26 free fermions in a polyomino of 16 squares

· · · A · ·
· B C D E F
· G H I J ·
K L M N O ·
· P · · · ·

A to P are unit squares. Spinless fermions fill the lowest 26 levels λₙ of the continuum −∇² in their union, which has hard walls. Bound each level and the total energy. Which level is sin πx sin πy?

Bounds are rounded outwards (lower ones down, upper ones up). Gaps and percentages come from the printed bounds.

With area 16, the Li–Yau bound on the sum is 2π×26²/16 ≥ 265.4. Cutting the region into rectangles, and freeing each side that isn't entirely wall, lowers every level. A rectangle's levels are π² times the sum of (half-waves/length)² along x and y:

piece | size | hard on | levels/π²
A | 1×1 | left, right, top | 1 + (1/2)² = 5/4; too high: 1 + (3/2)² = 13/4
BG | 1×2 | left, top | (1/2)² + (1/4)² = 5/16; (1/2)² + (3/4)² = 13/16; (1/2)² + (5/4)² = 29/16; too high: (3/2)² + (1/4)² = 37/16
CDEHIJMNO | 3×3 | bottom | 0 + (1/6)² = 1/36; (1/3)² + (1/6)² = 5/36; 0 + (1/2)² = 1/4; (1/3)² + (1/2)² = 13/36; (2/3)² + (1/6)² = 17/36; 0 + (5/6)² = 25/36; (2/3)² + (1/2)² = 25/36; (1/3)² + (5/6)² = 29/36; 1 + (1/6)² = 37/36; (2/3)² + (5/6)² = 41/36; 1 + (1/2)² = 5/4; 0 + (7/6)² = 49/36; (1/3)² + (7/6)² = 53/36; 1 + (5/6)² = 61/36; (2/3)² + (7/6)² = 65/36; (4/3)² + (1/6)² = 65/36; too high: (4/3)² + (1/2)² = 73/36
F | 1×1 | right, bottom, top | (1/2)² + 1 = 5/4; too high: (3/2)² + 1 = 13/4
K | 1×1 | left, bottom, top | (1/2)² + 1 = 5/4; too high: (3/2)² + 1 = 13/4
L | 1×1 | no side | 0 + 0 = 0; 0 + 1 = 1; 1 + 0 = 1; too high: 1 + 1 = 2
P | 1×1 | left, right, bottom | 1 + (1/2)² = 5/4; too high: 1 + (3/2)² = 13/4

Hard partitions raise every level:

piece | size | levels/π²
A, F, K, P | 1×1 | 1 + 1 = 2; too high: 1 + 2² = 5
BCDEGHIJLMNO | 4×3 | (1/4)² + (1/3)² = 25/144; (1/2)² + (1/3)² = 13/36; (1/4)² + (2/3)² = 73/144; (3/4)² + (1/3)² = 97/144; (1/2)² + (2/3)² = 25/36; (3/4)² + (2/3)² = 145/144; (1/4)² + 1 = 17/16; 1 + (1/3)² = 10/9; (1/2)² + 1 = 5/4; 1 + (2/3)² = 13/9; (3/4)² + 1 = 25/16; (5/4)² + (1/3)² = 241/144; (1/4)² + (4/3)² = 265/144; 1 + 1 = 2; (5/4)² + (2/3)² = 289/144; (1/2)² + (4/3)² = 73/36; (3/4)² + (4/3)² = 337/144; (3/2)² + (1/3)² = 85/36; (5/4)² + 1 = 41/16; (3/2)² + (2/3)² = 97/36; 1 + (4/3)² = 25/9; (1/4)² + (5/3)² = 409/144; too high: (1/2)² + (5/3)² = 109/36

Crouzeix–Raviart levels μₙ on triangles of diameter at most h give 1/λₙ ≤ 1/μₙ + (0.1893h)² (Liu). This proves λ₂₉ ≥ 29.6, which lets the Lehmann–Goerisch method turn 28 piecewise polynomial Ritz functions into lower bounds. Level by level, there are four lower bounds and two upper ones:

n | ≥ cut | ≥ enclosing 6×5 box | ≥ Liu | ≥ Lehmann | ≤ Ritz | ≤ partitioned
1 | 0 | 0.66 | 1.62 | 1.62942 | 1.62943 | 1.72
2 | 0.27 | 1.49 | 3.36 | 3.37711 | 3.37712 | 3.57
3 | 1.37 | 1.85 | 4.64 | 4.66675 | 4.66676 | 5.01
4 | 2.46 | 2.67 | 5.83 | 5.88032 | 5.88035 | 6.65
5 | 3.08 | 2.86 | 6.58 | 6.60818 | 6.60819 | 6.86
6 | 3.56 | 3.82 | 8.22 | 8.28995 | 8.28998 | 9.94
7 | 4.66 | 4.04 | 9.51 | 9.58222 | 9.58225 | 10.49
8 | 6.85 | 4.64 | 10.31 | 10.38663 | 10.38666 | 10.97
9 | 6.85 | 4.78 | 10.57 | 10.63471 | 10.63472 | 12.34
10 | 7.95 | 5.96 | 11.83 | 11.90972 | 11.90975 | 14.26
11 | 8.01 | 6.02 | 13.51 | 13.61586 | 13.61589 | 15.43
12 | 9.86 | 6.59 | 14.20 | 14.31960 | 14.31965 | 16.52
13 | 9.86 | 7.24 | 14.41 | 14.52360 | 14.52363 | 18.17
14 | 10.14 | 7.41 | 14.95 | 15.05140 | 15.05142 | 19.74
15 | 11.24 | 7.93 | 15.96 | 16.08260 | 16.08263 | 19.74
16 | 12.33 | 8.43 | 16.99 | 17.11944 | 17.11946 | 19.74
17 | 12.33 | 8.78 | 18.29 | 18.45163 | 18.45166 | 19.74
18 | 12.33 | 10.14 | 19.46 | 19.63162 | 19.63168 | 19.74
19 | 12.33 | 10.26 | 19.60 | 19.73920 | 19.73921 | 19.81
20 | 12.33 | 10.40 | 19.66 | 19.84480 | 19.84486 | 20.02
21 | 13.43 | 10.70 | 22.08 | 22.30743 | 22.30758 | 23.10
22 | 14.53 | 10.96 | 22.60 | 22.86296 | 22.86306 | 23.31
23 | 16.72 | 11.44 | 23.23 | 23.46234 | 23.46256 | 25.30
24 | 17.82 | 12.33 | 24.92 | 25.21014 | 25.21051 | 26.60
25 | 17.82 | 13.17 | 25.66 | 25.92529 | 25.92595 | 27.42
26 | 17.88 | 13.42 | 26.19 | 26.54102 | 26.54146 | 28.04

Below, bracketing sums the cut and partitioned columns, and the finer Liu row and the last row sum theirs. The other rows are separate runs. Rows with a polynomial degree use Lehmann–Goerisch and Ritz, on meshes that are plain or graded towards the re-entrant corners. Liu's totals are compared with the last upper bound.

method | size | total ≥ | total ≤ | gap/upper | time
bracketing | 7 and 5 pieces | 246 | 425 | 42% | –
Liu, h = 0.35 | 724 edges | 344.3 | – | 11% | 0.2 s
Liu, h = 0.088 | 12112 edges | 384.1 | – | 0.92% | 4.3 s
degree 2 | 213 functions | no bound, as Ritz value 28 is 30.24 | 402.6 | – | 20 ms
degree 3 | 511 functions | 383.1 | 388.7 | 1.4% | 0.1 s
degree 3, graded | 1123 functions | 385.9 | 388.1 | 0.57% | 0.2 s
degree 5, graded | 4971 functions | 387.6539 | 387.6565 | 0.00067% | 0.6 s

The function sin πx sin πy vanishes on every grid line, so 2π² = 19.739… is an exact level. Only the enclosure of λ₁₉ contains it, so it is that level, and simple. It has 16 nodal domains, where Courant's theorem allows 19.